Bounds from concavity in the two-orbital Kanamori model on the dimerized chain at n = 2

Spin-½ electrons move on an infinite one-dimensional lattice with sites A and B in each cell. Each site i also has a second orbital, labelled i′. Each cell's bonds, with the far end's cell offset in brackets, are of two types:
  α (strong): A–B, with t = 1, t′ = 0.5
  β (weak): B–A(1), with t = 0.8, t′ = 0.4
Each site has two bonds.

  H = Σ_bonds [−t T_ij − t′ T_i′j′] + Σ_sites [(U/2) q_i² + (U₂/2) q_i′² + ε′ q_i′ + U′ q_i q_i′ − J_H(2 S_i·S_i′ + (1/2) q_i q_i′ − P_ii′)],

with T_ij = Σ_σ (c†_iσ c_jσ + h.c.), q_i = n_i − 1, S_i the spin at i and P_ij = c†_i↑ c†_i↓ c_j↓ c_j↑ + h.c. Here U = 4, U₂ = 4, ε′ = 1, U′ = 2 and J_H = 1. There are n = 2 electrons per site, or 4 per cell, and e is the ground-state energy per site. What do energy bounds at other values of U′ prove about w = ⟨∂H/∂U′⟩ per site, in any ground state at U′ = 2?

Bounds on e and w are rounded outwards (lower ones down, upper ones up). Gaps come from the printed numbers.

Here w = ⟨q_i q_i′⟩, averaged over equivalent terms. The ground state at U′ = 2 is a trial state at any other U′, so e(U′) ≤ e(2) + (U′ − 2)w. A lower bound at a larger U′ therefore limits w from below, and one at a smaller U′ from above.

Lower bounds come from Anderson's argument. In a symmetry-averaged state equivalent terms have equal means, so one cell of H − μ Σ (q_i + q_i′) has the same mean as any cluster operator h with the same total coefficient for each type of term. That mean is at least the lowest level of h over all particle numbers, or the sum of these if several clusters share h. All sites are equivalent. The coefficients are optimized on the sites A0 B0 (I) and B0 A1 (II), and then on A0 B0 A1 B1, there with T_ij and S_i·S_j allowed on further pairs, in 6 s a point. Sites are named by position, so B1 is site B of cell 1. Upper bounds are from matrix-product states of bond dimension up to 56. The gap between the two is given relative to the energy that the upper bound gains over uncorrelated sites, filled at random so as to minimize just the on-site terms.

At U′ = 2, with sites numbered from 1 as listed, the coefficients on two sites, at μ = 0, round to
  h on I = −T_12 − 0.5 T_1′2′ + 1.11(P_11′ + P_22′)/2 − 2.22(S_1·S_1′ + S_2·S_2′)/2 + 2.22(q_1² + q_2²)/2 + 2.22(q_1′² + q_2′²)/2 + 1.67(q_1 q_1′ + q_2 q_2′)/2 + 1.06(q_1′ + q_2′)/2 − 0.06(q_1 + q_2)/2.
  h on II = −0.8 T_12 − 0.4 T_1′2′ + 0.89(P_11′ + P_22′)/2 − 1.78(S_1·S_1′ + S_2·S_2′)/2 + 1.78(q_1² + q_2²)/2 + 1.78(q_1′² + q_2′²)/2 + 1.33(q_1 q_1′ + q_2 q_2′)/2 + 0.94(q_1′ + q_2′)/2 + 0.06(q_1 + q_2)/2.
With 0, 1, 2, … electrons the lowest levels are about 5.11, 2.13, −0.04, −1.21, −1.794, −0.40, 1.47, 4.13, 7.11 on I; 3.89, 1.56, −0.12, −1.01, −1.435, −0.26, 1.28, 3.46, 5.89 on II. The proved minima give e ≥ [−1.7944 − 1.4346]/2 ≥ −1.615.

At U′ = 4, the coefficients on two sites, at μ = 0, round to
  h on I = −T_12 − 0.5 T_1′2′ + 1.11(P_11′ + P_22′)/2 − 2.22(S_1·S_1′ + S_2·S_2′)/2 + 2.22(q_1² + q_2²)/2 + 2.22(q_1′² + q_2′²)/2 + 3.89(q_1 q_1′ + q_2 q_2′)/2 + 1.06(q_1′ + q_2′)/2 − 0.06(q_1 + q_2)/2.
  h on II = −0.8 T_12 − 0.4 T_1′2′ + 0.89(P_11′ + P_22′)/2 − 1.78(S_1·S_1′ + S_2·S_2′)/2 + 1.78(q_1² + q_2²)/2 + 1.78(q_1′² + q_2′²)/2 + 3.11(q_1 q_1′ + q_2 q_2′)/2 + 0.94(q_1′ + q_2′)/2 + 0.06(q_1 + q_2)/2.
The levels are about 7.33, 3.24, −0.04, −1.41, −1.957, −0.51, 1.74, 5.24, 9.33 on I; 5.67, 2.45, −0.12, −1.17, −1.562, −0.35, 1.50, 4.35, 7.67 on II. The proved minima give e ≥ [−1.9569 − 1.5625]/2 ≥ −1.760.

The table's other lower bounds, including all those on 4 sites, come from separate certificates that are not shown. Unless stated otherwise, what follows uses the better lower bound in each row.
U′ | lower bound, 2 sites | lower bound, 4 sites | upper bound | uncorrelated sites | gap
0 | −1.600 | −1.020 | – | – | –
0.5 | −1.599 | −1.020 | – | – | –
1 | −1.601 | −1.021 | −0.971 | −0.500 | 11%
1.5 | −1.606 | −1.022 | – | – | –
2 | −1.615 | −1.025 | −0.974 | −0.500 | 11%
3 | −1.651 | −1.040 | – | – | –
4 | −1.760 | −1.181 | −1.139 | −0.914 | 19%
6 | −3.077 | −2.977 | – | – | –
8 | −5.007 | −4.956 | – | – | –

The chords from U′ = 2 are:
  to 0: w ≤ (−0.974 + 1.020)/2 ≤ 0.023
  to 0.5: w ≤ (−0.974 + 1.020)/1.5 ≤ 0.031
  to 1: w ≤ (−0.974 + 1.021) ≤ 0.047
  to 1.5: w ≤ (−0.974 + 1.022)/0.5 ≤ 0.096
  to 3: w ≥ (−1.040 + 0.974) ≥ −0.066
  to 4: w ≥ (−1.181 + 0.974)/2 ≥ −0.104
  to 6: w ≥ (−2.977 + 0.974)/4 ≥ −0.501
  to 8: w ≥ (−4.956 + 0.974)/6 ≥ −0.664
So −0.066 ≤ w ≤ 0.023, from U′ = 3 and 0. The trial state has −0.005 (uncertified). With two sites the range is −0.393 to 0.313. The short chord to 1.5 is not the best, and over so small a step the gap 0.051 amounts to 0.10 in w.

At U′ = 1 the best chords go to 3 and 0: w ≥ (−1.040 + 0.971)/2 ≥ −0.035 and w ≤ (−0.971 + 1.020) ≤ 0.049, against −0.001 in the trial state.
At U′ = 4 the best chords go to 6 and 3: w ≥ (−2.977 + 1.139)/2 ≥ −0.919 and w ≤ (−1.139 + 1.040) ≤ −0.099, against −0.561 in the trial state.
Thus w falls by at least 0.064 from U′ = 1 to 4. Concavity also fills in the table: e(2.5) is at least the average of −1.025 and −1.040, so at least −1.033, and at most −0.974 + 0.5 × (0.023) ≤ −0.962.